Second-order bounds on the occupation of 3a₁ in plumbane

Plumbane, PbH₄, is a regular tetrahedron with twofold axes x, y and z. It has Pb–H = 1.77 Å. Ĥ is the Coulomb Hamiltonian of 8 electrons (18 more are frozen) in 8 orbitals: 2a₁² 3t₂⁶ of Hartree–Fock (RHF) in def2-TZVP (whose core potential replaces a further 60 electrons, not counted in the labels), and the span of their 4 most occupied MP2 natural virtuals. Its rounded integrals define a finite-basis problem, not the continuum one. Energies are in Eh, with totals counted from E(RHF) = −194.075 Eh. The Fock levels are 2a₁ −0.712, 3t₂ −0.430, 3a₁ 0.257 and 4t₂ 0.351. Percentages are uncertified weights of vectors in excitations i → a of the RHF determinant (only the largest are listed).

ψ is the lowest of 468 ¹A states (in D₂), and A is the occupation of 3a₁, the number of electrons in that orbital. Operators are projected on these states. Enclose ⟨A⟩ in ψ with a width quadratic in the error of the trial states φ: the normalized Møller–Plesset wavefunctions through a given order. A sharp floor under the second level may be used. Bounds are rounded outwards. Widths are taken from the printed bounds; other table entries, intermediate steps and diagnostics use unrounded values.

As exceptions, shares of the width and ratios quoted in the text come from the printed numbers. The bound s on the sine of φ's angle to ψ is rounded up.

The one-electron matrix of A has the rounded eigenvalues 0 (×7), 1. Filling the unrounded ones from either end with 4 pairs gives A₋ = 0 ≤ A ≤ A₊ = 2. The second ¹A level (79% 3t₂ → 4t₂), rounded down, is β = 0.429. A verified Cholesky factorization of Ĥ − β plus a rank-one term proves that only ψ lies below it (this step needs the whole matrix, and is not timed below). Let E and a be the means in φ, r = (Ĥ − E)φ, σ = ‖r‖ and f = (A − a)φ. By Temple and Eckart, the sine of φ's angle to ψ is at most s = σ/√(σ² + (β − E)²).

For x ⊥ φ, subtracting [Ĥ, |x⟩⟨φ| − |φ⟩⟨x|] from A leaves ⟨A⟩ unchanged since ψ is an eigenstate (the hypervirial theorem). In φ, the mean becomes a′ = a − 2⟨r, x⟩ and the spread ρ = ‖f − Kx‖, where K is Ĥ − E projected off φ. Splitting ψ along and across φ then puts ⟨A⟩ between a′ ∓ 2sρ + s²(A∓ − a′ ∓ 2σ‖x‖), and solving Kx ≈ f removes the term linear in s.

Order 3 has E = −0.0591 and σ = 0.02125, so s = 0.02125/√(0.02125² + 0.4881²) ≈ 0.0435. It has a = 0.04399, ‖f‖ = 0.2505 and ⟨r, f⟩ = −0.00231. On f, K has mean 0.97909 and root mean square 1.0118, so the best multiple is x = (0.97909/1.0118²) f = 0.956 f, with ρ = 0.2505×√(1 − (0.97909/1.0118)²) ≈ 0.0632. With x minimizing ρ among m vectors f, Kf, …:
m | ms | ρ | ‖x‖ | a′ | 2sρ | lower | upper
0 | – | 0.251 | 0 | 0.04399 | 0.0218 | 0.022 | 0.070
1 | 0.6 | 0.0632 | 0.240 | 0.04840 | 0.00550 | 0.042 | 0.058
2 | 3 | 0.0247 | 0.270 | 0.04963 | 0.00215 | 0.0473 | 0.0555
4 | 5 | 0.00571 | 0.282 | 0.04973 | 0.000497 | 0.0491 | 0.0540
8 | 8 | 0.000324 | 0.283 | 0.04970 | 2.82×10⁻⁵ | 0.0495 | 0.0535
16 | 11 | 1.56×10⁻⁷ | 0.283 | 0.04970 | 1.36×10⁻⁸ | 0.0495 | 0.0535

At m = 8 the bounds are 0.04970 − 2.82×10⁻⁵ − 0.00189×(0.050 + 0.012) and 0.04970 + 2.82×10⁻⁵ + 0.00189×(1.950 + 0.012). The two terms in ρ are then 1.4% of the width, against 91% at m = 0. The last x is 57% 3t₂² → 3a₁², 25% 3t₂² → 3a₁ 4t₂ and 5.7% 2a₁ 3t₂ → 3a₁ 4t₂, and its largest contributions to a′ − a are 0.0017 (3t₂² → 3a₁²), 0.0014 (3t₂² → 3a₁ 4t₂) and 0.00057 (3t₂⁴ → 3a₁² 4t₂²).

Diagonalization gives 0.0500538, from which these errors are counted. Each row uses the first m within 15% of its best width, and the last column divides its width by 0.0501, the distance from RHF's 0 to the uncertified true 0.0501 (A₋ or A₊ marks a bound no better than that):
φ | dimension | σ | s | error of a | of the last a′ | width at m = 0 | m used | lower | upper | relative width
RHF | 1 | 0.244 | 0.495 | −0.050 | −0.050 | 0.49 | 0 | A₋ | 0.49 | 9.8
order 1 | 45 | 0.0954 | 0.196 | −0.031 | −0.0082 | 0.17 | 4 | 0.036 | 0.121 | 1.7
order 2 | 319 | 0.0439 | 0.0898 | −0.014 | −0.0017 | 0.093 | 4 | 0.046 | 0.066 | 0.40
order 3 | 463 | 0.0213 | 0.0435 | −0.0061 | −0.00035 | 0.048 | 8 | 0.0495 | 0.0535 | 0.080
order 4 | 468 | 0.0103 | 0.0211 | −0.0024 | −7.4×10⁻⁵ | 0.024 | 8 | 0.04994 | 0.05087 | 0.019
order 6 | 468 | 0.00231 | 0.00474 | −0.00035 | −3.1×10⁻⁶ | 0.0052 | 8 | 0.050047 | 0.050097 | 0.0010
order 8 | 468 | 0.000490 | 0.00101 | −4.3×10⁻⁵ | −1.2×10⁻⁷ | 0.0012 | 16 | 0.0500535 | 0.0500557 | 4.4×10⁻⁵

For RHF the commutator gains less than 15%. From order 1 to order 8, s falls 190-fold, the plain width 140-fold and the corrected one 39000-fold. The largest changes of occupation from RHF are 2a₁ −0.013, 3t₂ −0.108, 3a₁ +0.050 and 4t₂ +0.071 (uncertified).

Changing Pb–H from 1.77 Å, with new orbitals, order 8 gives:
Pb–H | RHF | range | s | m | ρ | a′ | lower | upper
1.50 Å | 0 | [0, 2] | 0.00034 | 16 | 3.8×10⁻⁸ | 0.0212305 | 0.0212304 | 0.0212307
2.10 Å | 0 | [0, 2] | 0.0045 | 16 | 5.5×10⁻⁷ | 0.135346 | 0.135342 | 0.135384
2.40 Å | 0 | [0, 2] | 0.018 | 8 | 0.00097 | 0.29740 | 0.29727 | 0.29796
2.80 Å | 0 | [0, 2] | 0.11 | 8 | 0.0021 | 0.568 | 0.560 | 0.586

So ⟨A⟩ rises at each step from 1.50 Å to 2.80 Å.